Two-electron density-matrix bounds for SO²⁺, (10e, 8o)

The bond length is set to 1.38 Å. H is the Coulomb Hamiltonian of 10 electrons in the 8 natural orbitals of a ¹A₁ CASSCF/cc-pVTZ solution, with 6 inner orbitals (4 a₁, 1 b₁, 1 b₂) kept full. This finite model is defined by its integrals in double precision, and its lower bounds say nothing about the continuum.

Orbitals (C2v labels; main atomic weights):
1 (a₁): mainly s (σ); O 2s 70%, S 3s 28%
2 (a₁): mainly s (σ); S 3s 60%, O 2s 18%
3 (a₁): σ; O 2p 68%, S 3p 27%
4 (b₁), 5 (b₂): π; O 2p 63%, S 3p 33%
6 (b₁), 7 (b₂): π*; S 3p 59%, O 2p 33%
8 (a₁): σ*; S 3p 45%, O 2p 19%, non-valence 16%

The determinant Φ with occupations |22222000⟩ lies at −471.3065 hartree. E is H's lowest singlet eigenvalue, in millihartree (mEh) from there, and −E will be called the correlation energy. How closely does each positivity condition bound E, and what does it forbid?

Energy bounds are rounded outwards (lower ones down, upper ones up). The gaps and percentages that follow come from the printed numbers, and are rounded down where marked ≥.

⟨H⟩ is linear in the one- and two-electron density matrices (the moments), so its minimum under conditions that every state obeys is a lower bound, here certified in interval arithmetic. The minimizing moments are called the optimum. With annihilators a, occupations n = a†a and their total N, ⟨B†B⟩ ≥ 0 for any linear combination B of monomials aa (D), a†a† (Q) or a†a (G). For aaa (T1) or a†aa (T2), the three-electron terms cancel in ⟨B†B + BB†⟩ ≥ 0. The moments are spin-invariant, and obey the sum rules ⟨X(N − 10)⟩ = ⟨XS_z⟩ = 0 for X = 1 or a†a. So the 10 electrons form 15 singlet and 30 triplet pairs, and the 6 holes 6 and 9. The 352 distinct moments fill blocks of these sizes.
operators | A₁ | A₂ | B₁ | B₂
D, Q, spin 0 | 16 | 4 | 8 | 8
D, Q, spin 1 | 8 | 4 | 8 | 8
G, spin 0 | 24 | 8 | 16 | 16
G, spin 1 | 24 | 8 | 16 | 16
T1, spin 1/2 | 52 | 32 | 42 | 42
T1, spin 3/2 | 12 | 16 | 14 | 14
T2, spin 1/2 | 160 | 96 | 128 | 128
T2, spin 3/2 | 64 | 48 | 56 | 56

H couples Φ by V = 291 mEh to a function with occupations |22211110⟩ that lies Δ = 1172 above it, so those two alone reach about Δ/2 − √(V² + Δ²/4) = −68. Full CI (328 ¹A₁ functions) gives a state Ψ with the leading weights |22222000⟩ 0.903, |22211110⟩ 0.023, |22202200⟩ 0.019, |22220020⟩ 0.019, |22112101⟩ 0.0087, |22121011⟩ 0.0087 and occupations 1.996, 1.990, 1.971, 1.919, 1.919, 0.086, 0.086, 0.032. Ψ proves E ≤ −179.325 and is numerically exact, so a lower bound's gap to that is its own slack. Among cheaper upper bounds, CISD (44 functions) gives −162.2, CISDT (127 functions) gives −164.5 and CISDTQ (251 functions) gives −178.61.

In the ladder, Pauli caps each spin orbital at one electron. An eigenvalue is the least value of a condition's mean square over B with coefficients of norm 1, and the last column has those below −10⁻⁵ of the next two conditions, at each optimum.
conditions | E ≥ | gap | gap over −E | seconds | eigenvalues
D | −8962 | 8782.675 | 4898% | 0.06 | Q −3.8, G −19
D+Pauli | −6530 | 6350.675 | 3541% | 0.06 | Q −1.0, G −5.8
DQ | −1075 | 895.675 | 499% | 0.08 | G −1.5, T1 −0.34
DG | −232.7 | 53.375 | 30% | 0.1 | Q −0.089, T1 −0.072
DQG | −192.02 | 12.695 | 7.1% | 0.1 | T1 −0.0049, T2 −0.0078
DQG+T1 | −188.75 | 9.425 | 5.3% | 0.2 | T2 −0.0042
DQG+T2 | −180.845 | 1.520 | 0.85% | 1.8 | –
DQG+T1+T2 | −180.845 | 1.520 | 0.85% | 2.1 | –

D alone lets orbital 2 [mainly s (σ)] hold 4.39 electrons, and Pauli closes 28% of the D gap.

The D+Pauli optimum violates Q, for example on orbital 2 [mainly s (σ)]. For B = a†₂↑a†₂↓, B†B = (1−n₂↑)(1−n₂↓) = 1 − n₂↑ − n₂↓ + n₂↑n₂↓ has the mean 0.004 in Ψ, but −0.704 in that optimum. In all, Q closes 86% of the D+Pauli gap. Imposing this inequality alone gives E ≥ −6519, or 0.2% of the gain from Q.

The DQ optimum violates G, for example on orbitals 4, 5 [π] and 6, 7 [π*]. Take B₁ = a†₆↓a₄↓, B₂ = a†₇↓a₅↓ and B₃ = a†₄↑a₆↑.
rounded mean of | Ψ | DQ
B₁†B₁ = n₄↓(1−n₆↓) = n₄↓ − n₄↓n₆↓ | 0.954 | 0.801
B₂†B₂ = n₅↓(1−n₇↓) = n₅↓ − n₅↓n₇↓ | 0.954 | 0.801
B₃†B₃ = (1−n₄↑)n₆↑ = n₆↑ − n₄↑n₆↑ | 0.038 | 0.192
B₁†B₂ = a†₄↓a₆↓a†₇↓a₅↓ = −a†₄↓a†₇↓a₆↓a₅↓ | −0.030 | −0.002
B₁†B₃ = a†₄↓a₆↓a†₄↑a₆↑ = a†₄↑a†₄↓a₆↓a₆↑ | −0.143 | −0.399
B₂†B₃ = a†₅↓a₇↓a†₄↑a₆↑ = a†₄↑a†₅↓a₇↓a₆↑ | 0.091 | 0.392
For B = B₁ − B₂ + 2B₃, the last column gives ⟨B†B⟩ = 0.801 + 0.801 + 4×0.192 + 2×0.002 − 4×0.399 − 4×0.392 = −0.790, against 1.184 in Ψ. In all, G closes 99% of the DQ gap. Imposing this 3×3 block alone gives E ≥ −1053, or 2.5% of the gain from G. All of G on these 4 orbitals gives E ≥ −788, or 33% of that gain.

The DG optimum violates Q, for example on orbitals 2 [mainly s (σ)], 4 [π] and 6 [π*]. Take B₁ = a†₆↑a†₆↓, B₂ = a†₄↑a†₄↓ and B₃ = a†₂↑a†₂↓.
rounded mean of | Ψ | DG
B₁†B₁ = (1−n₆↑)(1−n₆↓) = 1 − n₆↑ − n₆↓ + n₆↑n₆↓ | 0.939 | 0.928
B₂†B₂ = (1−n₄↑)(1−n₄↓) = 1 − n₄↑ − n₄↓ + n₄↑n₄↓ | 0.023 | 0.025
B₃†B₃ = (1−n₂↑)(1−n₂↓) = 1 − n₂↑ − n₂↓ + n₂↑n₂↓ | 0.004 | 0.011
B₁†B₂ = a₆↓a₆↑a†₄↑a†₄↓ = a†₄↑a†₄↓a₆↓a₆↑ | −0.143 | −0.174
B₁†B₃ = a₆↓a₆↑a†₂↑a†₂↓ = a†₂↑a†₂↓a₆↓a₆↑ | −0.043 | −0.122
B₂†B₃ = a₄↓a₄↑a†₂↑a†₂↓ = a†₂↑a†₂↓a₄↓a₄↑ | 0.007 | 0.000
For B = B₁ + 3B₂ + 3B₃, the last column gives ⟨B†B⟩ = 0.928 + 9×0.025 + 9×0.011 − 6×0.174 − 6×0.122 + 18×0.000 = −0.524, against 0.192 in Ψ. In all, Q closes 76% of the DG gap. Imposing this 3×3 block alone gives E ≥ −230.7, or 4.9% of the gain from Q. All of Q on these 3 orbitals gives E ≥ −230.3, or 5.9% of that gain.

The DQG optimum violates T1, for example on orbitals 2 [mainly s (σ)], 4, 5 [π] and 6, 7 [π*]. Take B₁ = a₅↑a₄↑a₂↑ and B₂ = a₇↑a₆↑a₂↑ (braces are anticommutators).
rounded mean of | Ψ | DQG
{B₁†, B₁} = n₂↑n₄↑n₅↑ + (1−n₂↑)(1−n₄↑)(1−n₅↑) = 1 − n₂↑ − n₄↑ − n₅↑ + n₂↑n₄↑ + n₂↑n₅↑ + n₄↑n₅↑ | 0.9201 | 0.9103
{B₂†, B₂} = n₂↑n₆↑n₇↑ + (1−n₂↑)(1−n₆↑)(1−n₇↑) | 0.0060 | 0.0026
{B₁†, B₂} = [n₂↑ + (1−n₂↑)]a†₄↑a†₅↑a₇↑a₆↑ = a†₄↑a†₅↑a₇↑a₆↑ | 0.0534 | 0.0554
In the last column the cross term's size exceeds the Cauchy–Schwarz limit √(0.9103×0.0026) = 0.0486. For B = B₁ − 13B₂, ⟨B†B + BB†⟩ = 0.9103 + 169×0.0026 − 26×0.0554 = −0.0907, against 0.5457 in Ψ. In all, T1 closes 26% of the DQG gap. Imposing this 2×2 block alone gives E ≥ −192.00, or 0.6% of the gain from T1. All of T1 on these 5 orbitals gives E ≥ −191.79, or 7.0% of that gain.

The DQG optimum violates T2, for example on orbitals 2 [mainly s (σ)], 4 [π] and 7 [π*]. Take B₁ = a†₄↓a₇↓a₂↑ and B₂ = a†₄↑a₇↑a₂↑.
rounded mean of | Ψ | DQG
{B₁†, B₁} = n₂↑(1−n₄↓)n₇↓ + (1−n₂↑)n₄↓(1−n₇↓) = n₄↓ − n₂↑n₄↓ + n₂↑n₇↓ − n₄↓n₇↓ | 0.0098 | 0.0058
{B₂†, B₂} = n₂↑(1−n₄↑)n₇↑ + (1−n₂↑)n₄↑(1−n₇↑) | 0.0097 | 0.0051
{B₁†, B₂} = −[n₂↑ + (1−n₂↑)]a†₄↑a†₇↓a₇↑a₄↓ = −a†₄↑a†₇↓a₇↑a₄↓ | −0.0038 | −0.0065
In the last column the cross term's size exceeds the Cauchy–Schwarz limit √(0.0058×0.0051) = 0.0054. For B = B₁ + B₂, ⟨B†B + BB†⟩ = 0.0058 + 0.0051 − 2×0.0065 = −0.0021, against 0.0119 in Ψ. In all, T2 closes 88% of the DQG gap. Imposing this 2×2 block alone gives E ≥ −192.00, or 0.2% of the gain from T2. All of T2 on these 3 orbitals gives E ≥ −191.81, or 1.9% of that gain.

The DQG+T1 optimum violates T2, for example on orbitals 2 [mainly s (σ)] and 8 [σ*]. For B = a†₂↓a₈↓a₂↑, {B†, B} = n₂↑(1−n₂↓)n₈↓ + (1−n₂↑)n₂↓(1−n₈↓) = n₂↓ − n₂↑n₂↓ + n₂↑n₈↓ − n₂↓n₈↓ has the mean 0.0004 in Ψ, but −0.0006 in that optimum. In all, T2 closes 84% of the DQG+T1 gap. Imposing this inequality alone gives E ≥ −188.66, or 1.1% of the gain from T2. All of T2 on these 2 orbitals gives E ≥ −188.65, or 1.3% of that gain.

The optima's moments, here and above, are uncertified. In this selection, n with no arrow counts both spins, and S is an orbital's spin.
rounded mean of | Ψ | DQG+T1+T2 | DQG+T1 | DQG | DQ
n₁ | 1.996 | 1.996 | 1.994 | 1.993 | 1.986
n₂ | 1.990 | 1.990 | 1.988 | 1.986 | 1.942
n₃ | 1.971 | 1.970 | 1.966 | 1.966 | 1.639
n₄, n₅ | 1.919 | 1.916 | 1.911 | 1.909 | 1.615
n₆, n₇ | 0.086 | 0.089 | 0.098 | 0.101 | 0.399
n₈ | 0.032 | 0.032 | 0.035 | 0.035 | 0.405
a†₆↑a†₆↓a₄↓a₄↑ | −0.143 | −0.145 | −0.150 | −0.153 | −0.399
a†₈↑a†₈↓a₃↓a₃↑ | −0.062 | −0.063 | −0.068 | −0.075 | −0.378
a†₆↑a†₆↓a₂↓a₂↑ | −0.043 | −0.043 | −0.050 | −0.053 | −0.068
S₄·S₆ | −0.020 | −0.020 | −0.022 | −0.021 | −0.003
S₃·S₈ | −0.014 | −0.013 | −0.014 | −0.013 | −0.001

So −180.845 ≤ E ≤ −179.325. CISD provably holds at least 162.2/192.02 ≥ 84.4% of the correlation energy by DQG, and 162.2/180.845 ≥ 89.6% by DQG+T1+T2.